The low levels of HeH₂³⁺ as a bent triatomic

Nuclei 1–3, of charges 2, 1, 1, are fixed in the xy plane with R₁₂ = 2, R₂₃ = 2 and an angle of 45° at 2, which the x axis bisects. An electron in ℝ³, at distances r₁, r₂, r₃ from them, has H = −½Δ − 2/r₁ − 1/r₂ − 1/r₃ in atomic units. Which levels lie below −1.05125, and in what order?

Bounds are rounded outwards (lower ones down, upper ones up). Gaps come from the printed bounds.

The point group is Cs, and no two sites are equivalent. Its 2 symmetry sectors are named here by a function that belongs to each, about the centroid, (s) being the invariant one. The second level of (s) is called 2(s). One s orbital on each of the 3 sites spans 3×(s), and the 9 p orbitals span 6×(s) and 3×(z).

The table gives the distances Rᵢⱼ and, from their unrounded values, the potential of the other charges Zⱼ and ⟨H⟩ (rounded up) in each nucleus's own 1s orbital.
site | to 1 | to 2 | to 3 | Σ Zⱼ/Rᵢⱼ | 1s energy
1 | 0 | 2 | 1.53 | 1.15 | −3.14
2 | 2 | 0 | 2 | 1.50 | −1.91
3 | 1.53 | 2 | 0 | 1.81 | −2.12

By Birman–Schwinger, the levels below −(1.45)²/2 are as many as the eigenvalues above 1.45 of Σ ZᵢPᵢₙ/n, where Zᵢ is site i's charge and Pᵢₙ projects on its shell n of Sturmians (hydrogen orbitals with exponent 1.45) in the inner product of −½Δ + 1.05125. Past shell N, replacing 1/n by 0 can only lower that count, and by 1/(N+1) only raise it. The larger count is finite once 4/(N+1) < 1.45, from N = 2 on. Interval arithmetic gives these numbers of levels in each sector, and of states in all:
N | (s) | (z) | states | time
2 | 3–9 | 0–2 | 3–11 | 20 ms
3 | 3–5 | 1 | 4–6 | 20 ms
4 | 4 | 1 | 5 | 30 ms
So exactly 5 states, not counting spin, lie below −1.05125.

Moving the exponent from 1.45 until a count changes encloses each level E.
level | N=4 (0.2 s) | N=8 (0.5 s) | N=12 (9.0 s) | functions | last gap/(−E)
1(s) | [−3.29, −3.06] | [−3.218, −3.174] | [−3.208, −3.191] | 1092 | 0.5%
2(s) | [−2.02, −1.86] | [−1.972, −1.945] | [−1.9649, −1.9556] | 1092 | 0.5%
3(s) | [−1.740, −1.651] | [−1.715, −1.702] | [−1.7112, −1.7073] | 1092 | 0.2%
4(s) | [−1.219, −1.123] | [−1.186, −1.171] | [−1.1817, −1.1764] | 1092 | 0.5%
1(z) | [−1.405, −1.369] | [−1.3978, −1.3953] | [−1.39729, −1.39672] | 858 | 0.04%
Of 4 pairs of levels in different sectors, these columns order 4, 4 and 4. N = 12 proves 1(s) < 2(s) < 3(s) < 1(z) < 4(s).

The first excitation, to 2(s), costs between 1.22 and 1.26.

With all lengths times 2, N = 12 gives 1(s) in [−2.605, −2.543], 2(s) in [−1.450, −1.438], 3(s) in [−1.2728, −1.2633], 1(z) in [−1.0475, −1.0449] and 4(s) in [−0.9915, −0.9825]. So these levels have the same order at both sizes.